Casimir bounds for spins 3/2 on a supertetrahedron

All 10 sites have spin s = 3/2. H = Σ J Sᵢ·Sⱼ over 24 bonds:
J = 1 on 1–5, 1–6, 1–7, 2–5, 2–8, 2–9, 3–6, 3–8, 3–10, 4–7, 4–9, 4–10, 5–6, 5–7, 5–8, 5–9, 6–7, 6–8, 6–10, 7–9, 7–10, 8–9, 8–10, 9–10
Bound E₀, the lowest of its 1,048,576 energies, by splitting H into solvable pieces.

Bounds are rounded outwards (lower ones down, upper ones up). Gaps, the slack and its shares come from the printed numbers.

If H is a sum of pieces, E₀ is at least the sum of their lowest eigenvalues. S(A) sums the spins on the sites A, so S(A)² = Σ s(s+1) + 2Σ Sᵢ·Sⱼ. Two such spins of sizes a and b, coupled to c (written a ⊗ b → c), have S(A)·S(B) = [c(c+1) − a(a+1) − b(b+1)]/2. Images are under the 24 symmetries generated by (2 3)(5 6)(9 10), (3 4)(6 7)(8 9) and (1 2)(6 8)(7 9).

Minimizing each bond, E₀ ≥ −24×(3/2)×(3/2 + 1) = −90. That would need S₅·S(1,2,6,7,8,9) = −6×3.75 = −22.5, below its minimum −15.

A star is a site with some of its neighbours. A linear program shares the couplings among stars:
  0.5 S₅·S(1,2,6,7,8,9) ≥ −0.5×(3/2)×(9 + 1) = −7.5 [6 images]
  0.5 S₁·S(5,6,7) ≥ −0.5×(3/2)×(9/2 + 1) = −4.125; likewise S₂·S(5,8,9), S₃·S(6,8,10) and S₄·S(7,9,10)
Pairs in several pieces get their full J: 2×0.5 = 1 on 1–5, 5–6 (and pairs equivalent by symmetry). So E₀ ≥ −6×7.5 − 4×4.125 = −61.5. No weights do better: ⟨Sᵢ·Sⱼ⟩ = −2.75 on 1–5, 1–6, 1–7, 2–5, 2–8, 2–9, 3–6, 3–8, 3–10, 4–7, 4–9, 4–10; −2.375 on 5–6, 5–7, 5–8, 5–9, 6–7, 6–8, 6–10, 7–9, 7–10, 8–9, 8–10, 9–10 obeys all such inequalities at this energy. But it makes S(1,5,6,7)² = 15 + 2×(−3×2.75 − 3×2.375) = −15.75, below its minimum 0.

Adding triangles and tetrahedra:
  0.5 S(1,5,6,7)² ≥ 0; likewise S(2,5,8,9)², S(3,6,8,10)² and S(4,7,9,10)²
Subtract the squares' s(s+1) terms, 8×3.75 = 30. So E₀ ≥ −30. Bicliques such as S(5,10)·S(6,7,8,9) gain nothing.

S(A)², S(B)² and S(A)·S(B) commute, so mixed pieces are solvable too, bonded or not:
  0.32 S₅·S(1,2,6,7,8,9) + 0.06 S(1,2,6,7,8,9)² is least at 3/2 ⊗ 4 → 5/2: 0.32×(−7.5) + 0.06×20 = −1.2 [6 images]
  −0.12 S(1,5,6)·S(4,9,10) + 0.05 S(1,5,6)² + 0.05 S(4,9,10)² is least at 9/2 ⊗ 9/2 → 9: −0.12×20.25 + 0.05×24.75 + 0.05×24.75 = 0.045 [6 images]
  0.24 S₁·S(5,6,7) + 0.07 S(5,6,7)² is least at 3/2 ⊗ 5/2 → 1: 0.24×(−5.25) + 0.07×8.75 = −0.6475 [4 images]
Pairs in several pieces get their full J: 0.12 − 0.12 = 0 on 1–2; 0.32 + 0.24 + 2×0.12 + 2×0.1 = 1 on 1–5; 2×0.12 − 2×0.12 = 0 on 1–8; 2×0.32 + 0.14 + 2×0.12 + 0.1 − 0.12 = 1 on 5–6; 4×0.12 − 4×0.12 = 0 on 5–10 (and pairs equivalent by symmetry). Subtract the squares' s(s+1) terms, 4.8×3.75 = 18. So E₀ ≥ −6×1.2 + 6×0.045 − 4×0.6475 − 18 = −27.52.

Any state's mean energy bounds E₀ from above. A collinear state with 3, 4, 5, 7, 8 down frustrates 1–6, 2–9, 3–8, 4–7, 5–7, 5–8, 6–10, 9–10 and gives −16×2.25 + 8×2.25 = −18. In a coupled state Sᵢ acts as gᵢS(A) (projection theorem), with g = 1 at first. Joining A to B adds the energy K times the product S(A)·S(B), where K = Σ J gᵢgⱼ over the bonds between them:
  Align S(1,3) to 3: g = 1/2.
  Align S(2,4) to 3: g = 1/2.
  Align S(5,10) to 3: g = 1/2.
  Align S(7,8) to 3: g = 1/2.
  S(5,10) with S(7,8), 3 ⊗ 3 → 0: product (0 − 12 − 12)/2 = −12, K = 4×1×(1/2)×(1/2) = 1, energy −12.
  S(2,4) with S₉, 3 ⊗ 3/2 → 3/2: product (3.75 − 12 − 3.75)/2 = −6, K = 2×1×(1/2) = 1, energy −6; g scales by (12 − 6)/3.75 = 8/5 and −3/5.
  S(2,4,9) with S₆, 3/2 ⊗ 3/2 → 3: product (12 − 3.75 − 3.75)/2 = 2.25, K = 0, energy 0; g scales by 1/2 and 1/2.
  S(1,3) with S(2,4,6,9), 3 ⊗ 3 → 0: product (0 − 12 − 12)/2 = −12, K = 2×1×(1/2)×(1/2) = 0.5, energy −6.
So E₀ ≤ −12 − 2×6 = −24, with S = 0.

method | certified E₀ | relative gap to −24.989
24 bonds | ≥ −90.000 | 260%
+ 358 stars | ≥ −61.500 | 146%
+ 24 triangles and tetrahedra | ≥ −30.000 | 20%
+ 66 bicliques | ≥ −30.000 | 20%
16 pieces as above | ≥ −27.520 | 10%
best mixed pieces found (0.1 s) | ≥ −27.505 | 10%
SDP, ⟨O†O⟩ ≥ 0 for O linear in the spins (5 moments, <0.1 s) | ≥ −30.001 | 20%
SDP, O quadratic (69 moments, 0.1 s) | ≥ −26.274 | 5.1%
collinear | ≤ −18.000 | 28%
coupled | ≤ −24.000 | 4.0%
matrix-product state (80 multiplets kept, S = 0, 3 s) | ≤ −24.989 | 0

Uncertified ⟨Sᵢ·Sⱼ⟩, averaged over images, in the matrix-product state (coupled state in brackets): −1.18 (−1.00) on 1–5, −0.90 (−1.00) on 5–6. The last split's slack, −24.989 + 27.52 = 2.531, divides among its pieces by how far their means in that state (from unrounded correlations) exceed their minima:
piece | mean | minimum | share with images
−0.12 S(1,5,6)·S(4,9,10) + 0.05 S(1,5,6)² + 0.05 S(4,9,10)² | 0.25 | 0.045 | 49%
0.24 S₁·S(5,6,7) + 0.07 S(5,6,7)² | −0.442 | −0.6475 | 32%
0.32 S₅·S(1,2,6,7,8,9) + 0.06 S(1,2,6,7,8,9)² | −1.121 | −1.2 | 19%